A moment hierarchy for spins 7/2 on a truncated tetrahedron

All 12 sites have spin s = 7/2. H = Σ J Sᵢ·Sⱼ over 18 bonds:
J = 1 on the path 1–2–…–12, 1–11, 1–12, 2–4, 3–9, 5–7, 6–12, 8–10
It has 6.9×10¹⁰ states and 24 site symmetries. Enclose its ground-state energy E₀.

Bounds, including those in the coupled state's steps, are rounded outwards (lower ones down, upper ones up). Gaps and percentages come from the printed bounds.

Luttinger–Tisza. The matrix J has det(x − J) = x²(x + 2)³(x + 1)³(x − 2)³(x − 3). Its lowest eigenvalue is −2 (3-fold), so J + μ ⪰ 0 for μ = 2. Then H + ½Σ μSᵢ² is a sum of squares, and E₀ ≥ −½Σ μ s(s+1) = −½(12×2×15.75) ≥ −189.00. With s² instead, unentangled states have ⟨H⟩ ≥ −147.00.

Or split H into solvable pieces and their symmetry images, and add up the minima. S(A) sums the spins on the sites A:
  0.5 S(1,11,12)² ≥ 0.5×(1/2)×(3/2) = 0.375; likewise S(2,3,4)², S(5,6,7)² and S(8,9,10)²
  S₁·S₂ ≥ −(7/2)×(7/2 + 1) = −15.75; likewise S₃·S₉, S₄·S₅, S₆·S₁₂, S₇·S₈ and S₁₀·S₁₁
Subtract the squares' s(s+1) terms, 6×15.75 = 94.5. So E₀ ≥ 4×0.375 − 6×15.75 − 94.5 = −187.5. Luttinger–Tisza's optimum would make 0.5 S(1,11,12)² ≈ 0.00, below its minimum.

From above, couple spins of sizes a and b to c (a ⊗ b → c), step by step. In a coupled state Sᵢ acts as gᵢS(A) (projection theorem), with g = 1 at first. Joining A to B adds the energy K times the product S(A)·S(B), where K = Σ J gᵢgⱼ over the bonds between them:
  Align S(1,6) to 7: g = 1/2.
  Align S(2,5) to 7: g = 1/2.
  Align S(7,9) to 7: g = 1/2.
  S(2,5) with S₄, 7 ⊗ 7/2 → 7/2: product (15.75 − 56 − 15.75)/2 = −28, K = 2×1×(1/2) = 1, energy −28; g scales by (56 − 28)/15.75 = 16/9 and −7/9.
  S₃ with S(7,9), 7/2 ⊗ 7 → 7/2: product (15.75 − 15.75 − 56)/2 = −28, K = 1×(1/2) = 0.5, energy −14; g scales by (15.75 − 28)/15.75 = −7/9 and 16/9.
  S(3,7,9) with S₈, 7/2 ⊗ 7/2 → 2: product (6 − 15.75 − 15.75)/2 = −12.75, K = 2×1×(8/9) = 16/9, energy −68/3; g scales by 1/2 and 1/2.
  S(1,6) with S(2,4,5), 7 ⊗ 7/2 → 7/2: product (15.75 − 56 − 15.75)/2 = −28, K = 2×1×(1/2)×(8/9) = 8/9, energy −224/9; g scales by (56 − 28)/15.75 = 16/9 and −7/9.
  S(3,7,8,9) with S₁₁, 2 ⊗ 7/2 → 11/2: product (35.75 − 6 − 15.75)/2 = 7, K = 0, energy 0; g scales by (6 + 7)/35.75 = 4/11 and 7/11.
  S(3,7,8,9,11) with S₁₀, 11/2 ⊗ 7/2 → 2: product (6 − 35.75 − 15.75)/2 = −22.75, K = 1×(2/11) + 1×(16/99) + 1×(7/11) = 97/99, energy −8827/396; g scales by (35.75 − 22.75)/6 = 13/6 and −7/6.
  S(3,7…11) with S₁₂, 2 ⊗ 7/2 → 7/2: product (15.75 − 6 − 15.75)/2 = −3, K = 1×(91/66) = 91/66, energy −91/22; g scales by (6 − 3)/15.75 = 4/21 and 17/21.
  S(1,2,4,5,6) with S(3,7…12), 7/2 ⊗ 7/2 → 0: product (0 − 15.75 − 15.75)/2 = −15.75, K = 1×(26/99)×(8/9) + 2×1×(17/21)×(8/9) + 1×(−56/81)×(−52/891) + 1×(−52/891)×(49/81) + 1×(−56/81)×(416/6237) + 1×(416/6237)×(8/9) > 1.6908, energy < −26.63.
So E₀ ≤ −28 − 14 − 68/3 − 224/9 − 8827/396 − 91/22 − 26.63 < −142.61, with S = 0.

Matrix-product states of spin 0 keeping 10, 30, 100 and 300 multiplets (35 s) certify E₀ ≤ −153.47, −160.86, −163.75 and −164.35. From below, minimize ⟨H⟩ over moments that obey ⟨O†O⟩ ≥ 0 for O in a growing span of operators, and two commutator conditions that any ground state meets. Quadratics are Sᵢ·Sⱼ, Sᵢ×Sⱼ and the symmetric traceless tensors SᵢᵃSⱼᵇ (also with i = j). Gaps are relative to the best trial energy, −164.35:
  the identity and the 12 spins, which is Luttinger–Tisza with the best μ (5 moments, <0.1 s): E₀ ≥ −189.00, gap 15%
  + quadratics on the 18 bonds (45 moments, <0.1 s): E₀ ≥ −168.81, gap 2.7%
  + quadratics on 42 pairs within distance 2 (103 moments, 0.1 s): E₀ ≥ −168.03, gap 2.2%
  + quadratics on all 66 pairs (117 moments, 0.2 s): no gain at this precision
  + ⟨[H, Sᵢ·Sⱼ×Sₖ]⟩ = 0 (117 moments, 0.1 s): E₀ ≥ −168.02, gap 2.2%
  + ⟨[O†, [H, O]]⟩ ≥ 0 (117 moments, 0.5 s): E₀ ≥ −167.19, gap 1.7%
  + Sᵢ(Sⱼ·Sₖ) and Sᵢ·Sⱼ×Sₖ on connected sites (417 moments, 0.9 s): E₀ ≥ −165.82, gap 0.89%
So −13.819 ≤ E₀/12 ≤ −13.695. Entanglement gains at least −147 + 164.35 = 17.35, and the enclosure's width, 1.47, is 8.5% of that.

The quadratics gain 20.97 in reaching −168.03. That bound falls to −169.10 (5% of the gain lost) without Sᵢ·Sⱼ, falls to −186.71 (89% of the gain lost) without Sᵢ×Sⱼ and barely changes without the tensors.

Uncertified mean ⟨Sᵢ·Sⱼ⟩ in the last relaxation (trial state in brackets):
  distance 1: −13.88 (−13.76) on 6 pairs like 1–2, −6.88 (−6.82) on 12 pairs like 1–11
  distance 2: 5.94 (5.81) on 24 pairs like 1–3
  distance 3: −5.91 (−5.74) on 12 pairs like 1–5, −0.03 (−0.05) on 12 pairs like 1–7
The pieces' gap of 14% arises as the trial state's unrounded correlations give 0.5 S(1,11,12)² ≈ 3.2 against 0.375 and S₁·S₂ ≈ −13.8 against −15.75.

With ⟨H⟩ at most the trial energy, quadratics and commutators certify that in any ground state ⟨Sᵢ·Sⱼ⟩, averaged over the 12 pairs like 1–11, is in [−7.12, −6.55], out of [−15.75, 12.25]. Likewise S(S+1) ≤ 13.9, so the total spin is at most 3.